Relaxation rate of a kinetically constrained spin chain

In equilibrium the sites of an infinite chain independently hold 0 or 1, with probabilities 1/3 and 2/3. Site i is redrawn at rate 1 in the surroundings 0·00, 1·10, 1·11 and at rate 2 in the surroundings 0·11, 1·00 (the dot is site i), and is frozen otherwise. Bound the generator's gap Δ.

All bounds are rounded outwards (lower ones down, upper ones up). The percentage width comes from the printed bounds, as does the percentage after “at least”, which is rounded down.

Minus the generator is H = Σhᵢ, where hᵢ = g(1 − average over site i), and the rate g depends on the context, which is written with a dot for that site. A site with 11 on its right is always mobile, so that string can spread to free any site, and only constants are invariant.

On 2 free sites (in parentheses) between fixed ones, the slowest blocks of H are
0(00,01,10,11)00: [[4,−2,−2,0], [−1,1,0,0], [−1,0,5,−4], [0,0,−2,2]]/3, characteristic polynomial x(9x³ − 36x² + 37x − 6), eigenvalues 0, 0.199, 1.39, 2.41
0(00,10)01 (and 1 more with this spectrum): [[2,−2], [−1,1]]/3, eigenvalues 0, 1
0(00,01,10,11)11: [[4,−4,0,0], [−2,6,0,−4], [0,0,2,−2], [0,−2,−1,3]]/3, eigenvalues 0, 2/3, 4/3, 3
0(01,10,11)10: [[4,0,−4], [0,2,−2], [−2,−1,3]]/3, characteristic polynomial x(9x² − 27x + 16), eigenvalues 0, (9 − √17)/6, (9 + √17)/6
1(00,01,10,11)00: [[6,−2,−4,0], [−1,3,0,−2], [−2,0,6,−4], [0,−1,−2,3]]/3, characteristic polynomial x(9x³ − 54x² + 97x − 54), eigenvalues 0, 1.17, 1.57, 3.26
1(00,01,10,11)11: [[4,−4,0,0], [−2,4,0,−2], [0,0,2,−2], [0,−1,−1,2]]/3, characteristic polynomial x(9x³ − 36x² + 40x − 12), eigenvalues 0, 0.489, 1.16, 2.35
1(01,10,11)10: [[2,0,−2], [0,2,−2], [−1,−1,2]]/3, eigenvalues 0, 2/3, 4/3

On 3 free sites, the slowest blocks of H are
0(000,001,010,011,100,101,110,111)00: [[6,−2,−2,0,−2,0,0,0], [−1,1,0,0,0,0,0,0], [−1,0,5,−4,0,0,0,0], [0,0,−2,6,0,0,0,−4], [−1,0,0,0,7,−2,−4,0], [0,0,0,0,−1,3,0,−2], [0,0,0,0,−2,0,6,−4], [0,0,0,−2,0,−1,−2,5]]/3, characteristic polynomial x(27x³ − 108x² + 87x − 14)(27x⁴ − 243x³ + 771x² − 1025x + 486), eigenvalues 0, 0.215, 0.809, 1.28, 1.51, …
0(000,010,100,110)01: [[4,−2,−2,0], [−1,1,0,0], [−1,0,5,−4], [0,0,−2,2]]/3, characteristic polynomial x(9x³ − 36x² + 37x − 6), eigenvalues 0, 0.199, 1.39, 2.41
1(000,001,010,011,100,101,110,111)00: [[8,−2,−2,0,−4,0,0,0], [−1,1,0,0,0,0,0,0], [−1,0,7,−4,0,0,−2,0], [0,0,−2,4,0,0,0,−2], [−2,0,0,0,8,−2,−4,0], [0,0,0,0,−1,3,0,−2], [0,0,−1,0,−2,0,7,−4], [0,0,0,−1,0,−1,−2,4]]/3, eigenvalues 0, 0.247, 0.815, 1.42, 1.54, …

Upper bounds. A test function Σₓe^(ikx)uₓ gives Δ ≤ f/S, its Dirichlet form over its variance, per site. Below, [w] is 1 where the string w occurs and 0 elsewhere. For u = [0010] at k = 2π/3, f sums probability × rate × |change|² over one direction of each move that contributes: 00(1→0)00 2/243 × 1/3 × 1; 001(1→0)00 4/729 × 2/3 × 1; 001(1→0)1 8/243 × 1/3 × 1. S is the Fourier sum of the covariances at all distances, and both come from unrounded values. The best few distinct bounds from each length of string, with k the best multiple of π/2 or π/3 for each u:
u | mean | covariance at distance 0, 1, … | k | S | f | Δ ≤
[0] | 1/3 | 2/9 | 0 | 2/9 | 50/243 | 25/27
[00] | 1/9 | 8/81, 2/81 | 0 | 4/27 | 32/243 | 8/9
[10] | 2/9 | 14/81, −4/81 | π | 22/81 | 58/243 | 29/33
[001] | 2/27 | 50/729, −4/729, −4/729 | 0 | 34/729 | 34/729 | 1
[101] | 4/27 | 92/729, −16/729, 8/729 | π | 140/729 | 4/27 | 27/35
[0010] | 2/81 | 158/6561, −4/6561, −4/6561, 8/6561 | 2π/3 | 182/6561 | 38/2187 | 57/91
[00101] | 4/243 | 956/59049, −16/59049, −16/59049, −16/59049, … | π/3 | 1004/59049 | 4/243 | 243/251
[010010] | 4/729 | 0.00546, −16/531441, −16/531441, 0.000376, … | 2π/3 | 0.00624 | 0.00834 | 1.34
Optimizing u on 2, 3, 7, 9 sites (2, 4, 64, 256 parameters, 0.4 s) gives Δ ≤ 0.841, 0.609, 0.432, 0.429 at k = π, π, 3π/16, 3π/16.

Lower bounds. Let εₘ be the least nonzero level of m consecutive terms with the worst fixed boundary. Terms more than 2 apart commute, so their products are ≥ 0, and ‖h‖ ≤ 2. Squaring the block and adding its translates, as Knabe did, then gives Δ ≥ (mεₘ − 2² × 2)/(m − 2), which no length below makes positive. More flexibly, a semidefinite program makes Σᵢⱼhᵢhⱼ/(m − |i − j|) − γΣhᵢ/m + Y⊗1 − 1⊗Y ≥ 0 on the block, where Y acts on the excited states of m − 1 terms, within each class of strings that they connect. Over all translates Y cancels and only distant products are missing, so H² ≥ γH and Δ ≥ γ.
m | largest matrix | εₘ ≥ | that boundary | unknowns in Y | γ | seconds
3 | 8 | 0.1986 | 0…01 | 33 | fails (≈ −0.23) | 0.03
4 | 16 | 0.1986 | 0…10 | 162 | 0.217 | 0.08
5 | 32 | 0.1986 | 0…01 | 712 | 0.371 | 0.2
6 | 64 | 0.2154 | 0…01 | 2976 | 0.415 | 7
7 | 128 | 0.2372 | 0…01 | – | not run | 0.07
8 | 256 | 0.2377 | 0…01 | – | not run | 0.2

What mattered at m = 5. Each version of that inequality is limited by a worst block state (uncertified), whose products at distance 0, 1, … add up to about the best γ, in units of its energy. With Y = 0 it has 22, 14, 64, ≈0, ≈0% of its energy on successive terms, whereas Y forces equal shares.
version | % of its energy in the leading contexts | products by distance | γ
Y = 0 | 0·00: 73, 1·00: 25, 1·10: 1, 1·11: 1 | 1.256, −0.288, −1.273, ≈0, ≈0 | none
no products beyond distance 2 | 1·11: 34, 0·00: 23, 0·11: 22, 1·00: 11, the rest: 10 | 1.333, −0.371, −0.830 | 0.132
full | 1·11: 37, 0·00: 22, 0·11: 21, 1·10: 11, the rest: 9 | 1.305, −0.306, −0.696, 0.042, 0.027 | 0.371

So 0.415 ≤ Δ ≤ 0.429, a width of 3.3% of the upper bound. The level ε₈ ≤ 0.2378, with ≈0, <1, 18, 16, 66, ≈0, ≈0, ≈0% of its energy on successive terms, lies at least 42% below Δ: the ends put it inside the bulk gap.